He⁺ in a hard sphere with a cubic field, an axial octupole and a magnetic field

In atomic units and without spin, H = ½(p + A)² − 2/r + 20(x⁴ + y⁴ + z⁴ − 3x²y² − 3y²z² − 3z²x²) + 5(2z³ − 3x²z − 3y²z), with A = 4(−y, x, 0), in the continuum ball r < 1, with ψ = 0 at its wall. Enclose E, the lowest level with L_z ≡ 0 mod 4. Levels are counted within that sector.

Bounds are rounded outwards (lower ones and floors down, upper ones up). Gaps come from the printed numbers.

Split off U = 20(x⁴ + y⁴ + z⁴ − 3x²y² − 3y²z² − 3z²x²) + 5(2z³ − 3x²z − 3y²z) + 8(x² + y²), which is at least −40/3 − 10 = −70/3 in the ball. The rest, including 4L_z, separates, and local energies bound its first levels:
level | orbital (m) | at least | with U = −70/3
1 | 1s | −0.51 | −23.85
2 | 2p (0) | 6.30 | −17.04
3 | 3d (0) | 13.31 | −10.03
4 | 2s | 13.31 | −10.03
5 | 5g (−4) | 14.58 | −8.76
6 | 4f (0) | 21.36 | −1.98
7 | 6h (−4) | 24.98 | 1.64
8 | 3p (0) | 25.07 | 1.73
9 | 5g (0) | 30.58 | 7.24
10 | 7i (−4) | 36.55 | 13.21

Try f = (1 − r)Y(0, 0), where Y(ℓ, m) are normalized spherical harmonics with Condon–Shortley signs.
  (x⁴ + y⁴ + z⁴ − 3x²y² − 3y²z² − 3z²x²)Y(0, 0) = r⁴[(√70/42)Y(4, 4) + (1/3)Y(4, 0) + (√70/42)Y(4, −4)], and ⟨r⁴⟩ = 5/42.
  (2z³ − 3x²z − 3y²z)Y(0, 0) = r³[(2√7/7)Y(3, 0)], and ⟨r³⟩ = 5/28.
  (x² + y²)Y(0, 0) = r²[(2/3)Y(0, 0) − (2√5/15)Y(2, 0)], and ⟨r²⟩ = 2/7.
With ⟨½p²⟩ = 5 and ⟨1/r⟩ = 5/2, E ≤ 5 − 5 + 32/21 ≤ 1.53, and the variance is 20.61. Temple's bound E ≥ ⟨H⟩ − variance/(ρ − ⟨H⟩) needs a floor ρ under level 2 but above ⟨H⟩, and −17.04 is too low.

To raise it, replace U by sU − (70/3)(1 − s), so that every level rises with s. A floor ρ for one level then stays valid at larger s. There, each negative root of (H − ρ)v = μ(H − ρ)²v in a basis gives a floor ρ + 1/μ for one of the levels below (Lehmann). With 263 polynomials, and each s chosen beforehand from their Ritz values:
s | floor used | new floors, from level 1 | seconds, given the matrices
0.2 | 13.21 for level 10 | −18.94, −12.15, −5.11, −4.75, −3.16, 3.25, 6.58, 6.83, 12.51 | 0.02
0.4 | 12.51 for level 9 | −14.06, −7.28, −0.22, 0.48, 2.42, 8.43, 11.42, 11.99 | 0.02
0.5 | 11.42 for level 7 | −11.63, −4.86, 2.21, 3.09, 5.21, 11.01 | 0.02
0.7 | 11.01 for level 6 | −6.76, −0.01, 7.07, 8.27, 10.75 | 0.02
0.75 | 10.75 for level 5 | −5.54, 1.20, 8.28, 9.56 | 0.02
1 | 8.28 for level 3 | 0.53, 7.24 | 0.02
With ρ = 7.24 as the floor for level 2, the single function f gives E ≥ 1.524 − 20.61/5.716 ≥ −2.1. Two orthogonal functions, each normalized, do better:
function | row of H | row of H² | coefficient
(1 − r)Y(0, 0) | 1.524, 3.654 | 22.927, 86.578 | 5
(1 − r)(r − 1/2)Y(0, 0) | 3.654, 15.778 | 86.578, 406.848 | −1
That mixture has ⟨H⟩ ≈ 17.338/26 ≈ 0.667, ⟨H²⟩ ≈ 114.243/26 ≈ 4.394 and variance 3.95, so 0.06 ≤ E ≤ 0.67.

Lehmann's lower bound is Temple's for the best mixture. Here it and Ritz's upper bound use polynomials in r, x, y and z that vanish at the wall, and Δ ≈ 6.71 is the distance to level 2.
degree | functions | Lehmann from 7.24 | Ritz | gap/Δ | seconds, given the matrices
1 | 1 | −2.1 | 1.6 | 0.55 | 0.003
2 | 3 | 0.06 | 0.65 | 0.088 | 0.002
3 | 6 | 0.34 | 0.60 | 0.039 | 0.002
4 | 10 | 0.41 | 0.58 | 0.025 | 0.003
5 | 17 | 0.483 | 0.541 | 0.0086 | 0.003
7 | 40 | 0.5311 | 0.5339 | 4.2e-4 | 0.003
9 | 77 | 0.53322 | 0.53366 | 6.6e-5 | 0.006
11 | 134 | 0.5336270 | 0.5336366 | 1.4e-6 | 0.01
14 | 263 | 0.53363604 | 0.53363617 | 1.9e-8 | 0.05
The first floor, −17.04, is below E itself.

The best function has ⟨x⁴ + y⁴ + z⁴ − 3x²y² − 3y²z² − 3z²x²⟩ ≈ −0.00334 (f has 0), ⟨2z³ − 3x²z − 3y²z⟩ ≈ −0.00731 (f has 0) and ⟨x² + y²⟩ ≈ 0.129 (f has 0.190), and its largest weights are 0.9964 on Y(0, 0), 0.0015 on Y(2, 0), 7.7e-4 on Y(3, 0), 5.9e-4 on Y(4, −4) and 5.5e-4 on Y(4, 0) (uncertified).

Scaling the applied fields:
factor | steps in s | level 2's floor before | after | lower | upper
0.1 | 1 | 3.96 | 6.31 | −0.4891 | −0.4890
0.3 | 1 | −0.70 | 6.03 | −0.4017 | −0.4016
0.7 | 5 | −10.04 | 6.75 | 0.0222 | 0.0223
1 | 6 | −17.04 | 7.24 | 0.5336 | 0.5337
At factor 1.3 no bound was found.